²⁶Ne in the d5/2–s1/2–d3/2 shell model with pairing and quadrupole forces, spin 0

²⁶Ne is modelled as two protons and eight neutrons outside an inert ¹⁶O core, in the finite basis of the orbits 0d5/2, 1s1/2 and 0d3/2 at ε = 0, 0.9 and 5.1 MeV. They interact only through isovector pairing of time-reversed states, with G = 0.8 MeV (so that a J = 0 pair in one orbit gains (j + ½)G), and the force −0.2 MeV·(r₁r₂/b²)² P₂(cos θ₁₂) between distinct nucleons, for oscillator orbitals of length b. Bound E, the lowest of the 216 levels with spin I = 0.

Bounds are rounded outwards (lower ones down, upper ones up). Gaps come from the printed numbers.

Diagonal elements of the interaction V, in MeV:
d5/2–d5/2, J = 0…5: −2.96, −0.37, −0.06, 0.23, 0.28, −0.20
d5/2–s1/2, J = 2, 3: 0.08, −0.40 (T = 0) and −0.08, 0.40 (T = 1)
d5/2–d3/2, J = 1…4: −0.43, 0.15, 0.22, −0.20 (T = 0) and −0.35, −0.04, 0.40, −0.08 (T = 1)
s1/2–s1/2, J = 0, 1: −0.80, 0
s1/2–d3/2, J = 1, 2: −0.40, −0.08 (T = 0) and 0.40, 0.08 (T = 1)
d3/2–d3/2, J = 0…3: −2.09, −0.10, 0.29, −0.10
Between J = 0 pairs in d5/2, s1/2, d3/2, V ≈ [−2.96, −2.08, −2.13; −2.08, −0.80, −1.70; −2.13, −1.70, −2.09].

Average over all determinants of protons (d5/2)², neutrons (d5/2)⁶ (s1/2)². Pair counts times means of the unrounded V, isospin 0 then 1, are 7·(−0.080) + 21·(−0.048) for d5/2–d5/2, 2·(−0.200) + 14·0.200 for d5/2–s1/2 and 1·(−0.800) for s1/2–s1/2. With Σε = 1.8, this centroid, taken without regard to spin, is 1.83.

H is the sum over 45 pairs of V + (ε₁ + ε₂)/9, whose lowest eigenvalues, with their (J, T), are at least −5.708 (0, 1), −1.011 (1, 0), −0.800 (3, 0) and −0.664 (2, 1). So E ≥ 45·(−5.708) ≥ −256.86. By Yang's bound one pair state holds at most 10·16/(2·24) = 10/3 pairs, so filling the multiplets gives E ≥ 10·(−5.708) + 10·(−1.011) + (70/3)·(−0.800) + (5/3)·(−0.664) ≥ −86.97.

Minimizing ⟨H⟩ over two-body density matrices that obey necessary conditions gives a lower bound. Coupled to good angular momentum, the matrix has 63 entries, with ⟨I²⟩ = 0 and ⟨T²⟩ ≥ 12. D, Q and G require ⟨O†O⟩ ≥ 0 for O = aa, a†a† and a†a, and T1 and T2 require ⟨O†O + OO†⟩ ≥ 0 for a†a†a† and a†a†a, in blocks labelled by the rank and isospin of O. Where a row's optimum clearly violates a block not yet imposed, one is named. The last row gives up isospin averaging, to fix exactly Z = 2 valence protons.
conditions | blocks, largest size | E ≥ | gap | violated eigenvalue | time
D | 10, 5 | −148.59 | 2200% | G(1, 0): −6.7 | 30 ms
DQ | 20, 5 | −144.32 | 2135% | G(1, 0): −4.0 | 50 ms
DG | 22, 8 | −11.52 | 104% | Q(3, 0): −0.090 | 0.1 s
DQG | 32, 8 | −11.18 | 99% | T2(1/2, 1/2): −0.21 | 0.1 s
+T1 | 45, 22 | −8.76 | 62% | T2(3/2, 1/2): −0.10 | 0.2 s
+T2 | 60, 66 | −5.74 | 16% | – | 1 s
+sharp Z | 64, 130 | −4.99 | 4.3% | – | 18 s
From above, diagonalization (4,206 states, 0.3 s) gives −4.71. So −4.99 ≤ E ≤ −4.71 MeV, with the lower bound from the +sharp Z row, whose own certificate isn't printed. Gaps to that upper bound are shares of 6.54 MeV, the trial state's gain below the centroid.

In the trial state, the DQG certificate's squares make up its gap of 6.47 MeV (G 57%, D 36%, Q 7%). Of its 12 G blocks, these matter most. Listed, from unrounded values, are the lowest eigenvalue at the DQ optimum, the MeV lost if the block is dropped, its squares' value in the trial state, and the main transitions in its leading square (where that is well determined).
block | eigenvalue | loss | value | transitions
(3, 0) | −2.05 | 10 | 0.54 | 30% d5/2→s1/2, 30% s1/2→d5/2, 20% d5/2→d5/2
(1, 0) | −4.00 | 6.1 | 0.25 | –
(2, 0) | −2.87 | 4.6 | 0.80 | 72% d3/2→d5/2, 13% d5/2→d5/2, 4% d5/2→d3/2
(5, 0) | −0.99 | 1.5 | 0.05 | 100% d5/2→d5/2
(4, 0) | −1.46 | 0.79 | 0.25 | 84% d3/2→d5/2, 15% d5/2→d3/2
(1, 1) | −1.18 | 0.41 | 1.20 | 57% d3/2→d5/2, 23% s1/2→s1/2, 9% d5/2→d5/2
(2, 1) | −0.66 | 0.055 | 0.46 | 42% d3/2→s1/2, 25% d3/2→d5/2, 22% s1/2→d5/2
(0, 0) | 2.18 | 0.047 | 0.12 | –

The orbits' occupations (uncertified), and the number of pairs in the fullest J = 0 isotriplet:
optimum | d5/2 | s1/2 | d3/2 | pairs
DQ | 4.88 | 2.00 | 3.12 | 27.14
DQG | 6.06 | 2.08 | 1.86 | 2.92
+T1 | 6.65 | 1.82 | 1.54 | 2.81
+T2 | 7.23 | 1.88 | 0.89 | 2.45
diagonalization | 7.18 | 2.03 | 0.79 | 2.52

The lowest level of each of these spins, with the same H, has these two lower bounds and upper bound:
I | DQG | +T2, proton number fixed exactly | E ≤
0 | −11.18 | −4.99 | −4.71
2 | −10.80 | −4.22 | −0.86
4 | −9.89 | −2.07 | 0.09
6 | −8.23 | 1.58 | 4.78
8 | −4.99 | 6.90 | 7.68
10 | −0.44 | 14.69 | 14.70
Above the I = 0 level, I = 2 lies at 0.49 to 4.13, I = 4 lies at 2.64 to 5.08 and I = 6 lies at 6.29 to 9.77 MeV, and I = 8 and 10 lie above it too.